A moment hierarchy for spins 1/2 on a ring of 8 linked tetrahedra

All 32 sites have spin s = 1/2. H = Σ J Sᵢ·Sⱼ over 56 bonds:
J = 3 on 1–4, 5–8, 9–12, 13–16, 17–20, 21–24, 25–28, 29–32
J = 2 on 1–32, 4–5, 8–9, 12–13, 16–17, 20–21, 24–25, 28–29
J = 1 on 1–2, 1–3, 2–3, 2–4, 3–4, 5–6, 5–7, 6–7, 6–8, 7–8, 9–10, 9–11, 10–11, 10–12, 11–12, 13–14, 13–15, 14–15, 14–16, 15–16, 17–18, 17–19, 18–19, 18–20, 19–20, 21–22, 21–23, 22–23, 22–24, 23–24, 25–26, 25–27, 26–27, 26–28, 27–28, 29–30, 29–31, 30–31, 30–32, 31–32
It has 4.3×10⁹ states and 4096 site symmetries. Enclose its ground-state energy E₀.

Bounds are rounded outwards (lower ones down, upper ones up). Gaps and percentages come from the printed bounds.

Luttinger–Tisza. As a matrix, J + diag(μ) ⪰ 0 for μ = 5 on {1,4,5,8,9,12,13,16,17,20,21,24,25,28,29,32} and 1 on {2,3,6,7,10,11,14,15,18,19,22,23,26,27,30,31}. Then H + ½Σ μSᵢ² is a sum of squares, and E₀ ≥ −½Σ μ s(s+1) = −½(16×5×0.75 + 16×1×0.75) ≥ −36.000. With s² instead, unentangled states have ⟨H⟩ ≥ −12.000.

Or split H into solvable pieces and their symmetry images, and add up the minima. S(A) sums the spins on the sites A:
  0.5 S(1,2,3,4)² ≥ 0 [8 images]
  S₁·S(4,32) ≥ −(1/2)×(1 + 1) = −1 [16 images]
Pairs in several pieces get their full J: 3×1 = 3 on 1–4; 2×1 = 2 on 1–32 (and pairs equivalent by symmetry). Subtract the squares' s(s+1) terms, 16×0.75 = 12. So E₀ ≥ −16×1 − 12 = −28. Luttinger–Tisza's optimum would make S₁·S(4,32) ≈ −1.50, below its minimum.

Singlets on 1–4, 2–3, 5–8, 6–7, 9–12, 10–11, 13–16, 14–15, 17–20, 18–19, 21–24, 22–23, 25–28, 26–27, 29–32, 30–31 give E₀ ≤ −8×2.25 − 8×0.75 = −24.

Matrix-product states of spin 0 keeping 10, 30 and 70 multiplets (3 s) certify E₀ ≤ −25.2178, −25.2186 and −25.2186. From below, minimize ⟨H⟩ over moments that obey ⟨O†O⟩ ≥ 0 for O in a growing span of operators, and two commutator conditions that any ground state meets. Quadratics are Sᵢ·Sⱼ, Sᵢ×Sⱼ and the symmetric traceless tensors SᵢᵃSⱼᵇ. Gaps are relative to the best trial energy, −25.2186:
  the identity and the 32 spins, which is Luttinger–Tisza with the best μ (25 moments, <0.1 s): E₀ ≥ −36.000, gap 43%
  + quadratics on the 56 bonds (173 moments, 0.2 s): E₀ ≥ −25.291, gap 0.29%
  + quadratics on 104 pairs within distance 2 (451 moments, 0.7 s): E₀ ≥ −25.286, gap 0.27%
  + quadratics on all 496 pairs (2396 moments, 35 s): E₀ ≥ −25.2274, gap 0.035%
  + ⟨[H, Sᵢ·Sⱼ×Sₖ]⟩ = 0 (2396 moments, 31 s): E₀ ≥ −25.2257, gap 0.028%
  + ⟨[O†, [H, O]]⟩ ≥ 0 (2396 moments, 79 s): E₀ ≥ −25.2218, gap 0.013%
  + Sᵢ(Sⱼ·Sₖ) and Sᵢ·Sⱼ×Sₖ on connected sites (3267 moments, 88 s): E₀ ≥ −25.2190, gap 0.0016%
So −0.78810 ≤ E₀/32 ≤ −0.78808. Entanglement gains at least −12 + 25.2186 = 13.2186, and the enclosure's width, 0.0004, is 0.0030% of that.

The quadratics gain 10.7726 in reaching −25.2274. That bound falls to −25.240 (under 1% of the gain lost) without Sᵢ·Sⱼ, falls to −25.238 (under 1% of the gain lost) without Sᵢ×Sⱼ and falls to −25.235 (under 1% of the gain lost) without the tensors.

Uncertified mean ⟨Sᵢ·Sⱼ⟩ in the last relaxation (trial state in brackets), for 200 of the 496 pairs:
  distance 1: 0.000 (0.000) on 32 pairs like 1–2, −0.686 (−0.686) on 8 pairs like 1–4, −0.172 (−0.172) on 8 pairs like 1–32, −0.750 (−0.750) on 8 pairs like 2–3
  distance 2: 0.130 (0.130) on 16 pairs like 1–5, 0.000 (0.000) on 32 pairs like 1–30
  distance 3: 0.000 (0.000) on 32 pairs like 1–6
  distance 4: 0.045 (0.045) on 16 pairs like 1–9
  distance 5: 0.000 (0.000) on 32 pairs like 1–10
  distance 6: 0.020 (0.020) on 16 pairs like 1–13
The pieces' gap of 11% arises as the trial state's unrounded correlations give 0.5 S(1,2,3,4)² ≈ 0.06 against 0 and S₁·S(4,32) ≈ −0.86 against −1.

With ⟨H⟩ at most the trial energy, quadratics and commutators certify that in any ground state ⟨Sᵢ·Sⱼ⟩, averaged over the 32 pairs like 1–2, is in [−0.001, 0.001], which leaves its sign open. Likewise S(S+1) ≤ 0.1, so the total spin is 0.